The best shape of cluster for the Hubbard model with exchange on the dimerized zigzag ladder at n = 13/8

Spin-½ electrons move on an infinite one-dimensional lattice with sites A and B in each cell. Each cell's bonds, with the far end's cell offset in brackets, are of three types:
  α (strong): A–B, with t = 1, J = 0.5
  β (weak): B–A(1), with t = 0.5, J = 0.12
  γ (second neighbours): A–A(1), B–B(1), with t = 0.25, J = 0.03
Each site has four bonds.

  H = Σ_bonds [−t T_ij + J S_i·S_j] + Σ_sites U d_i,

with T_ij = Σ_σ (c†_iσ c_jσ + h.c.), n_i = n_i↑ + n_i↓, d_i = n_i↑ n_i↓ and S_i the spin at i. Here U = 8. There are n = 13/8 electrons per site, or 13/4 per cell, and e is the ground-state energy per site.

Which of these clusters of seven sites gives the highest lower bound on e? Sites are named by position, so B1 is site B of cell 1.
  (a) A0 B0 B1 B2 B3 B4 A5
  (b) B0 A1 A2 A3 B3 A4 A5
  (c) A0 B0 A1 A2 A3 A4 B4
  (d) A0 B0 A1 A2 A3 B3 A4
  (e) A0 B0 B1 B2 A3 B3 A4
  (f) A0 B0 A1 B1 B2 A3 B3
  (g) A0 B0 A1 B1 A2 A3 B3
  (h) A0 B0 A1 B1 A2 B2 B3
  (i) A0 B0 A1 B1 A2 B2 A3

Bounds are rounded outwards (lower ones down, upper ones up). Gaps come from the printed numbers.

Averaging a ground state over the lattice's symmetries keeps its energy and gives equivalent terms equal means. All sites are equivalent. So if a cluster operator h has the same total coefficient, for each type of term, as one cell of H − μ Σ n_i, then 2e − 3.25μ = ⟨h⟩, which is at least the lowest level λ of h over all sectors of particle number and Sᶻ. Each bound has its own best μ, and a cluster's means refer to a mixture of the lowest states of h with the right density. A cell has one α bond, one β bond and two γ bonds, so with the sites numbered as listed, equal weights are:
cluster | bonds | shape | weight of a bond (α, β, γ) | of a site
(a) | α 12, β 67, γ 23 34 45 56 | path | 1, 1, 1/2 | 2/7
(b) | α 45, β 12 56, γ 23 34 46 67 | triangle, four dangling sites | 1, 1/2, 1/2 | 2/7
(c) | α 12 67, β 23, γ 13 34 45 56 | triangle, four dangling sites | 1/2, 1, 1/2 | 2/7
(d) | α 12 56, β 23 67, γ 13 34 45 57 | two triangles | 1/2, 1/2, 1/2 | 2/7
(e) | α 12 56, β 45 67, γ 23 34 46 57 | two triangles, three dangling sites | 1/2, 1/2, 1/2 | 2/7
(f) | α 12 34 67, β 23 56, γ 13 24 45 57 | three triangles | 1/3, 1/2, 1/2 | 2/7
(g) | α 12 34 67, β 23 45, γ 13 24 35 56 | three triangles, two dangling sites | 1/3, 1/2, 1/2 | 2/7
(h) | α 12 34 56, β 23 45, γ 13 24 35 46 67 | four triangles, one dangling site | 1/3, 1/2, 2/5 | 2/7
(i) | α 12 34 56, β 23 45 67, γ 13 24 35 46 57 | five triangles | 1/3, 1/3, 2/5 | 2/7

Upper bounds come from trial states. Uncorrelated sites, filled at random so as to minimize just the on-site terms, have energy 5. A Hartree–Fock state (local spins up to 0.19, a net spin of 0.19 per site) gives e ≤ 4.59854. Matrix-product states of bond dimension 16, 40 and 100 give e ≤ 4.59891, 4.59846 and 4.59840. A gap is the distance from a lower bound to 4.59840, relative to the energy 5 − 4.59840 = 0.40160 gained over the uncorrelated sites.

Each bound is at its best μ. N lists the particle numbers in one optimal mixture, with uncertified probabilities.
cluster | equal weights | optimized weights | gap | N | seconds
(a) | 4.09024 | 4.29953 | 74% | 11 (0.625), 12 (0.375) | 2
(b) | 4.15595 | 4.58021 | 4.5% | 9 (0.079), 10 (0.205), 11 (0.117), 12 (0.453), 13 (0.145), others (0.001) | 4
(c) | 4.31415 | 4.58021 | 4.5% | 8 (0.008), 9 (0.018), 10 (0.179), 11 (0.237), 12 (0.503), 13 (0.055) | 3
(d) | 4.40604 | 4.58021 | 4.5% | 9 (0.021), 10 (0.044), 11 (0.475), 12 (0.460) | 4
(e) | 4.40312 | 4.58252 | 4.0% | 10 (0.156), 11 (0.306), 12 (0.536), others (0.002) | 3
(f) | 4.51519 | 4.58269 | 3.9% | 10 (0.036), 11 (0.558), 12 (0.401), others (0.005) | 2
(g) | 4.51362 | 4.58826 | 2.5% | 11 (0.638), 12 (0.338), 13 (0.021), others (0.003) | 5
(h) | 4.51086 | 4.59118 | 1.8% | 11 (0.625), 12 (0.375) | 4
(i) | 4.53716 | 4.59351 | 1.2% | 10 (0.08), 11 (0.47), 12 (0.45) | 3

Cluster (i) is best either way. Reweighting helps (b) most, by 0.42426.

The weights of (a), at μ = 9.57, round to
  h = −T_12 − 0.5 T_67 − 0.16 T_23 − 0.11 T_34 − 0.1 T_45 − 0.13 T_56 + 0.5 S_1·S_2 + 0.12 S_6·S_7 − 0.02 S_2·S_3 + 0.04 S_3·S_4 + 0.04 S_4·S_5 + 1.69 d_1 + 3.44 d_2 + 2.98 d_3 + 1.91 d_4 + 2.49 d_5 + 2.47 d_6 + 1.02 d_7 − 2.59 n_1 − 4.45 n_2 − 3.07 n_3 − 2.02 n_4 − 2.58 n_5 − 2.98 n_6 − 1.45 n_7.
With 0, 1, 2, … electrons the lowest levels are about 0.00, −4.90, −8.52, −11.67, −14.72, −17.33, −19.38, −21.24, −21.79, −22.21, −22.41, −22.504, −22.503, −22.41, −22.28. The proved minimum gives e ≥ [−22.50375 + 9.57 × 3.25]/2 ≥ 4.29937. A separate certificate, not shown, has less rounded coefficients, and its own minimum over all particle numbers gives 4.29953.

The weights of (h), at μ = 8.98, round to
  h = −0.108 T_12 − 0.776 T_34 − 0.116 T_56 − 0.248 T_23 − 0.252 T_45 − 0.032 T_13 − 0.213 T_24 − 0.217 T_35 − 0.037 T_46 − 0.001 T_67 − 0.033 S_1·S_2 + 0.561 S_3·S_4 − 0.028 S_5·S_6 + 0.06 S_2·S_3 + 0.06 S_4·S_5 + 0.031 S_1·S_3 − 0.001 S_2·S_4 + 0.032 S_4·S_6 − 0.002 S_6·S_7 + 1.047 d_1 + 2.821 d_2 + 4.05 d_3 + 3.841 d_4 + 2.905 d_5 + 1.291 d_6 + 0.045 d_7 − 1.122 n_1 − 2.958 n_2 − 4.812 n_3 − 4.605 n_4 − 3.048 n_5 − 1.37 n_6 − 0.045 n_7.
The levels are about 0.00, −5.58, −10.51, −13.52, −16.41, −17.78, −18.90, −19.61, −19.82, −19.957, −20.002, −20.003, −20.002, −19.987, −19.92. The proved minimum gives e ≥ [−20.00281 + 8.98 × 3.25]/2 ≥ 4.59109. A separate certificate with less rounded coefficients gives 4.59118.

For (i), at μ = 8.985, h is the sum over rows of the coefficient times the average of the operators.
operators | equal share | mean at equal shares (uncertified) | optimized coefficient, rounded
T_ij on α bonds, total −1:
  T_12 | 1/3 | 0.86 | −0.103
  T_34 | 1/3 | 0.82 | −0.687
  T_56 | 1/3 | 0.85 | −0.21
T_ij on β bonds, total −0.5:
  T_23 | 1/3 | −0.05 | −0.216
  T_45 | 1/3 | −0.04 | −0.233
  T_67 | 1/3 | 0.20 | −0.051
T_ij on γ bonds, total −0.5:
  T_13 | 1/5 | 0.18 | −0.032
  T_24 | 1/5 | 0.23 | −0.187
  T_35 | 1/5 | 0.20 | −0.182
  T_46 | 1/5 | 0.19 | −0.046
  T_57 | 1/5 | −0.17 | −0.053
d_i, total 16:
  d_1 | 1/7 | 0.57 | 0.763
  d_2 | 1/7 | 0.56 | 1.951
  d_3 | 1/7 | 0.58 | 4.012
  d_4 | 1/7 | 0.57 | 4.675
  d_5 | 1/7 | 0.59 | 2.868
  d_6 | 1/7 | 0.54 | 1.256
  d_7 | 1/7 | 0.98 | 0.475
S_i·S_j on α bonds, total 0.5:
  S_1·S_2 | 1/3 | −0.0001 | −0.152
  S_3·S_4 | 1/3 | 0.0007 | 0.573
  S_5·S_6 | 1/3 | 0.0005 | 0.079
S_i·S_j on β bonds, total 0.12:
  S_2·S_3 | 1/3 | −0.07 | 0.076
  S_4·S_5 | 1/3 | −0.06 | 0.031
  S_6·S_7 | 1/3 | −0.0002 | 0.013
S_i·S_j on γ bonds, total 0.06:
  S_1·S_3 | 1/5 | −0.06 | 0.006
  S_2·S_4 | 1/5 | −0.07 | −0.011
  S_3·S_5 | 1/5 | −0.06 | 0.049
  S_4·S_6 | 1/5 | −0.07 | 0.016
  S_5·S_7 | 1/5 | 0.0002 | 0
n_i, total −17.97:
  n_1 | 1/7 | 1.57 | −0.837
  n_2 | 1/7 | 1.56 | −2.082
  n_3 | 1/7 | 1.58 | −4.678
  n_4 | 1/7 | 1.57 | −5.35
  n_5 | 1/7 | 1.59 | −3.105
  n_6 | 1/7 | 1.54 | −1.433
  n_7 | 1/7 | 1.98 | −0.485
The levels are about 0.00, −5.83, −10.93, −14.02, −16.09, −17.66, −18.52, −19.13, −19.62, −19.88, −20.014, −20.014, −20.014, −19.994, −19.94. The proved minimum gives e ≥ [−20.01450 + 8.985 × 3.25]/2 ≥ 4.59337. A separate certificate with less rounded coefficients gives 4.59351. Equal weights let ⟨n_7⟩ exceed ⟨n_6⟩ by 0.44, and the optimum brings both to about 1.63.

The gap 0.00489 of (i) splits among the terms of H by the difference of their uncertified means:
term | coefficient per site | mean in the bound | in the best trial state | part of the gap
T_ij on α bonds | −0.5 | 0.68012 | 0.69374 | −0.00681
T_ij on β bonds | −0.25 | 0.13961 | 0.17500 | −0.00885
T_ij on γ bonds | −0.25 | 0.13986 | 0.05588 | 0.02100
d_i | 8 | 0.62509 | 0.62507 | −0.00016
S_i·S_j on α bonds | 0.25 | 0.00527 | 0.00426 | −0.00025
S_i·S_j on β bonds | 0.06 | 0.01654 | 0.01482 | −0.00010
S_i·S_j on γ bonds | 0.03 | 0.01487 | 0.01533 | 0.00001
These approximate parts add up to 0.00484.

Two shapes can share H, each adding its own λ. Pairing (i) with (a), (b), (c), (d), (e), (f), (g) or (h) gains nothing at this precision.

Result: 4.59351 ≤ e ≤ 4.59840, a gap of 1.2%. The lower bound comes from the separate certificate for cluster (i).

With U and J tripled, the optimized bounds become (a) 14.29977, (b) 14.57957, (c) 14.57956, (d) 14.57957, (e) 14.58144, (f) 14.58199, (g) 14.58443, (h) 14.58771 and (i) 14.58807, so the lead is unchanged.